Bottom of the lowest band, from local energies, in an orthorhombic lattice with space group Pma2

A particle in the infinite continuum has H = −∇² + V, where

V = 0.3 C₁ + 0.4 C₂ − 0.4 C₃ − 0.5 C₄
C₁ = cos y
C₂ = cos z
C₃ = sin x sin y
C₄ = cos y sin z

The coordinates are the phases bᵢ·r of the cell's reciprocal basis, so ∇² = ∂x² + 1.5∂y² + 2∂z², with energies in units of ħ²b₁²/2m. Reciprocal vectors G = (h, j, l) have integer entries, and |G|² = h² + 1.5j² + 2l². Bound the least energy E₀, which is measured from V's mean.

Bounds are rounded outwards (lower ones down, upper ones up). Percentages come from the printed numbers.

Term by term V ≥ −(0.3×1 + 0.4×1 + 0.4×1 + 0.5×1) = −1.6, and subdividing the cell proves V ≥ v = −1.05. To improve on E₀ ≥ −1.05, write H = (∇ + ∇S)†·(∇ + ∇S) + ε, with S real and periodic. Here ε = V + ∇²S − |∇S|² is the local energy of exp(−S). The first term is nonnegative and annihilates exp(−S), so min ε ≤ E₀ ≤ max ε (Barta).

Build S from C₁, C₂, C₃ and C₄. Each symmetrized wave C below has −∇²C = tC, so its coefficient in ∇Cᵢ·∇Cⱼ is that in CᵢCⱼ times (tᵢ + tⱼ − t)/2.

wave | t | size at most
C₁ | 1.5 | 1
C₂ | 2 | 1
C₃ | 2.5 | 1
C₄ | 3.5 | 1
C₅ = sin z | 2 | 1
C₆ = cos y cos z | 3.5 | 1
C₇ = cos 2x | 4 | 1
C₈ = sin x sin y cos z | 4.5 | 1
C₉ = cos 2y | 6 | 1
C₁₀ = sin x sin 2y | 7 | 1
C₁₁ = cos 2y sin z | 8 | 1
C₁₂ = cos 2z | 8 | 1
C₁₃ = sin x sin 2y sin z | 9 | 1
C₁₄ = cos y sin 2z | 9.5 | 1
C₁₅ = cos 2x cos 2y | 10 | 1
C₁₆ = cos 2y cos 2z | 14 | 1

C₁² = 1/2 + (1/2) C₉, so |∇C₁|² = 3/4 − (3/4) C₉
C₁C₂ = C₆, so ∇C₁·∇C₂ = 0
C₁C₃ = (1/2) C₁₀, so ∇C₁·∇C₃ = −(3/4) C₁₀
C₁C₄ = (1/2) C₅ + (1/2) C₁₁, so ∇C₁·∇C₄ = (3/4) C₅ − (3/4) C₁₁
C₂² = 1/2 + (1/2) C₁₂, so |∇C₂|² = 1 − C₁₂
C₂C₃ = C₈, so ∇C₂·∇C₃ = 0
C₂C₄ = (1/2) C₁₄, so ∇C₂·∇C₄ = −C₁₄
C₃² = 1/4 − (1/4) C₇ − (1/4) C₉ + (1/4) C₁₅, so |∇C₃|² = 5/8 − (1/8) C₇ + (1/8) C₉ − (5/8) C₁₅
C₃C₄ = (1/2) C₁₃, so ∇C₃·∇C₄ = −(3/4) C₁₃
C₄² = 1/4 + (1/4) C₉ − (1/4) C₁₂ − (1/4) C₁₆, so |∇C₄|² = 7/8 + (1/8) C₉ + (1/8) C₁₂ + (7/8) C₁₆

For S = s₁C₁ + s₂C₂ + s₃C₃ + s₄C₄, ε has mean −0.75 s₁² − s₂² − 0.625 s₃² − 0.875 s₄², and its terms include C₁ times 0.3 − 1.5 s₁, C₂ times 0.4 − 2 s₂, C₃ times −0.4 − 2.5 s₃ and C₄ times −0.5 − 3.5 s₄.

The coefficients 0.2, 0.2, −0.16 and −1/7 would make ∇²S cancel V. Tuned for a term-by-term estimate, S = 0.2 C₁ + 0.2 C₂ − 0.16 C₃ − 0.14 C₄ gives
ε = −0.10315 − 0.01 C₄ + 0.042 C₅ + 0.0032 C₇ + 0.02435 C₉ − 0.048 C₁₀ − 0.042 C₁₁ + 0.03755 C₁₂ + 0.0336 C₁₃ − 0.056 C₁₄ + 0.016 C₁₅ − 0.01715 C₁₆.
The waves add up to at most 0.3299 in size, so E₀ ≥ −0.434.

Tuned for the true minimum, S = 0.15 C₁ + 0.16 C₂ − 0.14 C₃ − 0.13 C₄ gives
ε = −0.0695125 + 0.075 C₁ + 0.08 C₂ − 0.05 C₃ − 0.045 C₄ + 0.02925 C₅ + 0.00245 C₇ + 0.0123125 C₉ − 0.0315 C₁₀ − 0.02925 C₁₁ + 0.0234875 C₁₂ + 0.0273 C₁₃ − 0.0416 C₁₄ + 0.01225 C₁₅ − 0.0147875 C₁₆.
At (π/2, π/2, 3π/2), ε ≈ −0.219, and subdivision proves −0.236 ≤ ε ≤ 0.18 everywhere.

Since min ε is concave in S, it can be maximized numerically, and then proved by subdivision. The listed waves join S in order of their terms' sizes in the last ε above. The shortfall is measured from the upper end of −0.10246 ≤ E₀ ≤ −0.10245, which Ritz's method and a Schur complement give in 581 fully symmetric functions (the ground state is positive, so it has that symmetry).

waves in S | rounded coefficients of C₁, C₂, C₃, C₄ | E₀ ≥ | relative shortfall | time
C₁, C₂, C₃ and C₄ | 0.15, 0.17, −0.14, −0.13 | −0.235 | 129% | 70 ms
+ C₁₀, C₁₄ | 0.14, 0.17, −0.15, −0.14 | −0.220 | 115% | 0.1 s
+ C₅, C₁₁, C₁₃ | 0.17, 0.18, −0.15, −0.13 | −0.168 | 64% | 0.2 s
+ C₆, C₇, C₈, C₉, C₁₂, C₁₅, C₁₆ | 0.19, 0.19, −0.16, −0.14 | −0.120 | 17% | 0.9 s
+ 16 more from the previous row's ε | 0.20, 0.19, −0.16, −0.14 | −0.1109 | 8.2% | 0.8 s

Add one wave to C₁, C₂, C₃ and C₄ and optimize again, for six of the twelve others. C₅ with a rounded coefficient of 0.025 gives E₀ ≥ −0.198 (removing 28% of the shortfall), C₁₀ with −0.0037 gives −0.223 (9.1%), C₁₁ with −0.0043 gives −0.226 (6.8%), C₁₂ with 0.0059 gives −0.213 (17%), C₁₃ with 0.0029 gives −0.224 (8.3%) and C₁₄ with −0.0040 gives −0.230 (3.8%).

Second-order perturbation theory gives −0.3²×(1/2)/1.5 − 0.4²×(1/2)/2 − 0.4²×(1/4)/2.5 − 0.5²×(1/4)/3.5 ≈ −0.1039, which is provably too low, by about 1.4% of |E₀|.